A sum of squares for the Ising model in a tilted field on a triangle

Each site has a spin ½ with Pauli matrices X, Y, Z, and a string is a product of these. Enclose the lowest eigenvalue E₀ of
  (a) H = Z₁Z₂ + Z₁Z₃ + Z₂Z₃ − 5X₁ − 5X₂ − 5X₃ − 2Z₁ − 2Z₂ − 2Z₃
  (b) H = 2Z₁Z₂ + 2Z₁Z₃ + 2Z₂Z₃ − X₁ − 2X₂ − 2X₃ − Z₁ − Z₂ − Z₃
  (c) H = −2Z₁Z₂ − 2Z₁Z₃ − 2Z₂Z₃ − 2X₁ − 2X₂ − 2X₃ − Z₁ − Z₂ − Z₃

Bounds are rounded outwards (lower ones down, upper ones up). Unless stated otherwise, percentages come from the rounded numbers as printed.

(a) Giving each term its own lowest eigenvalue, E₀ ≥ −24. The aim is to write the energy as a constant plus squares A†A, whose means cannot be negative. H is unchanged by the site permutations (1 2 3) and (1 2). Average the ground state over the group that these generate, and write ≃ between operators that then have equal means. Then H ≃ 3Z₁Z₂ − 15X₁ − 6Z₁. In A†A, two strings with real coefficients leave a cross term only if they commute, and a relative factor i reverses that. Take
  A₁ = 9 − 10X₁ − 3iY₁ + 2iY₁Z₃
    A₁†A₁ = 194 − 180X₁ − 60Z₁ + 40Z₁Z₃ − 12Z₃ ≃ 194 − 180X₁ − 72Z₁ + 40Z₁Z₂
Let W = A₁†A₁, and compare it with the energy term by term:
operator | coefficient in W | in 12H
Z₁Z₂ | 40 | 36
X₁ | −180 | −180
Z₁ | −72 | −72
1 | 194 | 0
So 12H ≃ W − 194 − 4Z₁Z₂. As ⟨W⟩ ≥ 0 and no string's mean exceeds 1 in size, E₀ ≥ (−194 − 4)/12 = −33/2 = −16.5.

For an upper bound, take the state (unnormalized, with Z = 1 on ↑):
  5|↑↑↑⟩ + 4|↑↑↓⟩ + 4|↑↓↑⟩ + 3|↑↓↓⟩ + 4|↓↑↑⟩ + 3|↓↑↓⟩ + 3|↓↓↑⟩ + 2|↓↓↓⟩ on sites 1, 2 and 3, with ⟨X₁⟩ = ⟨X₂⟩ = ⟨X₃⟩ = 25/26, ⟨Z₁⟩ = ⟨Z₂⟩ = ⟨Z₃⟩ = 7/26, ⟨Z₁Z₂⟩ = ⟨Z₁Z₃⟩ = ⟨Z₂Z₃⟩ = 1/26
This gives ⟨H⟩ = 1/26 + 1/26 + 1/26 − 5·(25/26) − 5·(25/26) − 5·(25/26) − 2·(7/26) − 2·(7/26) − 2·(7/26) = −207/13 ≤ −15.9230.

Hence −16.5 ≤ E₀ ≤ −15.9230, a gap of 3.6% of the trial energy's depth below the spectrum's mean (at 0). Numerically (uncertified) E₀ ≈ −15.9565, so the lower bound has 94% of the slack.

(b) Term by term, E₀ ≥ −14. H is unchanged by the site permutation (2 3). Average the ground state over the group that this generates, and write ≃ between operators that then have equal means. Then H ≃ 4Z₁Z₂ + 2Z₂Z₃ − X₁ − 4X₂ − Z₁ − 2Z₂. Take
  A₁ = 1 + 2Z₁Z₂ + 6Z₁Z₃ + 2Z₂Z₃ − 5iY₁Z₃
    A₁†A₁ = 70 + 28Z₁Z₂ + 20Z₁Z₃ + 28Z₂Z₃ − 20X₁Z₂Z₃ − 60X₁ ≃ 70 + 48Z₁Z₂ + 28Z₂Z₃ − 20X₁Z₂Z₃ − 60X₁
  A₂ = 9 + 5Z₁Z₃ + 3Z₂Z₃ − 8X₃ − 3Z₃ + iY₁Z₂
    A₂†A₂ = 189 + 90Z₁Z₃ + 54Z₂Z₃ − 144X₃ − 54Z₃ + 30Z₁Z₂ − 30Z₁ + 10X₁Z₂Z₃ − 18Z₂ ≃ 189 + 120Z₁Z₂ + 54Z₂Z₃ − 144X₂ − 72Z₂ − 30Z₁ + 10X₁Z₂Z₃
Let W = A₁†A₁ + 2A₂†A₂:
operator | in W | in 72H
Z₁Z₂ | 48 + 2·120 = 288 | 288
Z₂Z₃ | 28 + 2·54 = 136 | 144
X₁ | −60 | −72
X₂ | 2·(−144) = −288 | −288
Z₁ | 2·(−30) = −60 | −72
Z₂ | 2·(−72) = −144 | −144
X₁Z₂Z₃ | −20 + 2·10 = 0 | 0
1 | 70 + 2·189 = 448 | 0
So 72H ≃ W − 448 + 8Z₂Z₃ − 12X₁ − 12Z₁. Thus E₀ ≥ (−448 − 8 − 12 − 12)/72 = −20/3 ≥ −6.6667.

For an upper bound, take the state:
  3|↑↑↑⟩ + 5|↑↑↓⟩ + 5|↑↓↑⟩ + 4|↑↓↓⟩ + 5|↓↑↑⟩ + 3|↓↑↓⟩ + 3|↓↓↑⟩ + |↓↓↓⟩ on sites 1, 2 and 3, with ⟨X₁⟩ = 14/17, ⟨Z₁⟩ = 31/119, ⟨X₂⟩ = ⟨X₃⟩ = 106/119, ⟨Z₂⟩ = ⟨Z₃⟩ = 1/7, ⟨Z₁Z₂⟩ = ⟨Z₁Z₃⟩ = −31/119, ⟨Z₂Z₃⟩ = −1/7
This gives ⟨H⟩ = 2·(−31/119) + 2·(−31/119) + 2·(−1/7) − 14/17 − 2·(106/119) − 2·(106/119) − 31/119 − 1/7 − 1/7 = −745/119 ≤ −6.2605.

Hence −6.6667 ≤ E₀ ≤ −6.2605, a gap of 6.5% of the trial energy's depth below the spectrum's mean (at 0). Numerically E₀ ≈ −6.2759, so the lower bound has 96% of the slack. Of the unrounded lower bound's slack in the ground state, in shares rounded to add up, the squares in turn hold 26%, 13%, and the leftover terms 61%.

(c) Term by term, E₀ ≥ −15. H is unchanged by the site permutations (1 2 3) and (1 2). Average the ground state over the group that these generate, and write ≃ between operators that then have equal means. Then H ≃ −6Z₁Z₂ − 6X₁ − 3Z₁. Take
  A₁ = 3 + 2X₁ + 5Z₁ − 9Z₂ + 6iY₂ − 2iY₂Z₃
    A₁†A₁ = 159 + 12X₁ + 30Z₁ − 54Z₂ − 36X₁Z₂ − 90Z₁Z₂ − 108X₂ + 36X₂Z₃ − 24Z₃ ≃ 159 − 96X₁ − 48Z₁ − 90Z₁Z₂
Let W = A₁†A₁:
operator | in W | in 16H
Z₁Z₂ | −90 | −96
X₁ | −96 | −96
Z₁ | −48 | −48
1 | 159 | 0
So 16H ≃ W − 159 − 6Z₁Z₂. Thus E₀ ≥ (−159 − 6)/16 = −165/16 = −10.3125.

For an upper bound, take these blocks side by side:
  5|↑⟩ + |↓⟩ on site 1, with ⟨X₁⟩ = 5/13, ⟨Z₁⟩ = 12/13
  5|↑⟩ + |↓⟩ on site 2, with ⟨X₂⟩ = 5/13, ⟨Z₂⟩ = 12/13
  5|↑⟩ + |↓⟩ on site 3, with ⟨X₃⟩ = 5/13, ⟨Z₃⟩ = 12/13
A term's mean is the product of its parts' means in the blocks. This gives ⟨H⟩ = −2·(12/13)·(12/13) − 2·(12/13)·(12/13) − 2·(12/13)·(12/13) − 2·(5/13) − 2·(5/13) − 2·(5/13) − 12/13 − 12/13 − 12/13 = −1722/169 ≤ −10.1893.

Hence −10.3125 ≤ E₀ ≤ −10.1893, a gap of 1.2% of the trial energy's depth below the spectrum's mean (at 0). Numerically E₀ ≈ −10.2200, so the lower bound has 75% of the slack.